Barta bounds for the 2pσ level of BH⁵⁺ at R = 1

An electron in ℝ³ has H = −½Δ − 5/r_A − 1/r_B in atomic units, with A and B fixed 1 apart. With ξ = r_A+r_B and η = r_B−r_A, 2pσ is f(ξ)g(η), where f has no node and g has one node. We enclose its energy E without any integral.

Bounds are rounded outwards (lower ones down, upper ones up). Gaps come from the printed bounds.

For E = −2p², 2r_Ar_B(H−E) acts on fg as the sum of
X = −(ξ²−1)∂² − 2ξ∂ + p²(ξ²−1) − 6ξ and Y = −(1−η²)∂² + 2η∂ + p²(1−η²) − 4η.
X's lowest eigenvalue α and Y's second β grow with p and cancel at 2pσ, so α + β ≥ 0 at some p proves E ≥ −2p². Barta's inequality, applied between the nodes, keeps them within the ranges of Xf/f and Yg/g for trial functions with the right numbers of nodes. These ratios have poles unless Xf and Yg vanish at the nodes.

From below, take p = 1.526, t = (ξ−1)/(ξ+1) in [0,1), and f = (ξ+1)^(0.966) e^(−1.526ξ)h(t). Then Xf/f has the term (3.052×1.966 − 6)ξ ≥ 0.000232, and the rest is −3.9142 − 0.9332t − [t(1−t)²h″ + (1 − 6.172t − 0.932t²)h′]/h. Put h = exp(∫v dt) with v = 0.146. That makes the rest
−4.0602 − 0.0534t + 0.1787t² − 0.0213t³,
whose turning and end values are −4.0602 at t = 0, −4.0643 at 0.15 and −3.9562 at 1. Adding the ξ term's 0.000232, α ≥ −4.065.
Put g = (η−0.651)exp(∫v dη) with v = ℓ + (η−0.651)(0.235 − 0.103η), where ℓ ≈ 1.1298 has the least degree that makes Yg vanish at 0.651. Then Yg/g = 2.3287 − 4η − 2.3287η² − (1−η²)(1.2563 + 0.3841η − 0.1100η² − 0.0622η³ + 0.0106η⁴) + 2η(0.9768 + 0.3021η − 0.103η²) − (−3.0010 − 2.4656η − 0.47η² + 0.206η³), the last bracket coming from differentiating the factor (η−0.651). That is
4.0734 + 0.0352η + 0.1117η² + 0.0343η³ − 0.1206η⁴ − 0.0622η⁵ + 0.0106η⁶,
whose turning and end values are 4.0678 at η = −1, 4.0749 at −0.62, 4.0704 at −0.19, 4.1265 at 0.72 and 4.0824 at 1. So β ≥ 4.067, α + β ≥ 0.002, and E ≥ −2(1.526)² ≥ −4.658. Here and below, coefficients are shown rounded, but each step and value uses the exact ones.

From above, take p = 1.517, and f = (ξ+1)^(0.977) e^(−1.517ξ)h(t). Then Xf/f has the term (3.034×1.977 − 6)ξ ≤ −0.001782, and the rest is −3.9412 − 0.9545t − [t(1−t)²h″ + (1 − 6.114t − 0.954t²)h′]/h. Put h = exp(∫v dt) with v = 0.135. That makes the rest
−4.0762 − 0.1474t + 0.1652t² − 0.0182t³,
whose turning and end values are −4.0762 at t = 0, −4.1109 at 0.48 and −4.0766 at 1. Adding the ξ term's −0.001782, α ≤ −4.078.
Put g = (η−0.649)exp(∫v dη) with v = ℓ + (η−0.649)(0.233 − 0.093η), where ℓ ≈ 1.1213 has the least degree that makes Yg vanish at 0.649. Then Yg/g = 2.3013 − 4η − 2.3013η² − (1−η²)(1.2344 + 0.3832η − 0.0944η² − 0.0546η³ + 0.0086η⁴) + 2η(0.9701 + 0.2934η − 0.093η²) − (−2.9894 − 2.4286η − 0.466η² + 0.186η³)
= 4.0563 − 0.0144η + 0.0802η² + 0.0657η³ − 0.1030η⁴ − 0.0546η⁵ + 0.0086η⁶,
whose turning and end values are 4.0454 at η = −1, 4.0712 at −0.56, 4.0557 at 0.08, 4.0752 at 0.69 and 4.0389 at 1. So β ≤ 4.076, α + β ≤ −0.002, and E ≤ −2(1.517)² ≤ −4.602.

At p = 1.526, α's floor −4.065 becomes −4.85 without the coefficient 0.146. At p = 1.526, β's floor 4.067 becomes 2.99 with the node 0.651 at 0.601, 3.56 with the node 0.651 at 0.701, 3.29 without the coefficient 0.235 and 3.72 without the coefficient −0.103. Without (ξ+1)^(0.966), Xf/f would fall like −2.948ξ and give no bound.

Tuning p, the nodes and the polynomials in the two exponents, of the listed degrees in t and η, gives these bounds on E. It starts from a fit to the finite-difference results below. The slack is how far the floors lie under α and β at the true p.
degrees | lower | upper | gap/(−E) | slack under α, β | time
0, 1 | −6.99 | −4.05 | 63% | 0.8, 0.8 | 30 ms
0, 2 | −5.51 | −4.37 | 25% | 0.8, 0.2 | 50 ms
1, 3 | −4.650 | −4.609 | 0.88% | 0.002, 0.007 | 60 ms
1, 4 | −4.644 | −4.618 | 0.56% | 0.002, 0.002 | 70 ms
2, 5 | −4.6399 | −4.6381 | 0.039% | 0.0002, 0.0005 | 60 ms
3, 7 | −4.639000 | −4.638969 | 0.00067% | 1×10⁻⁶, 1×10⁻⁵ | 80 ms
4, 9 | −4.63898603 | −4.63898504 | 2.1×10⁻⁵% | <10⁻⁶, <10⁻⁶ | 0.1 s

Finite differences, uncertified, give E ≈ −4.63899 and α = −β ≈ −4.073, with g vanishing at η ≈ 0.650.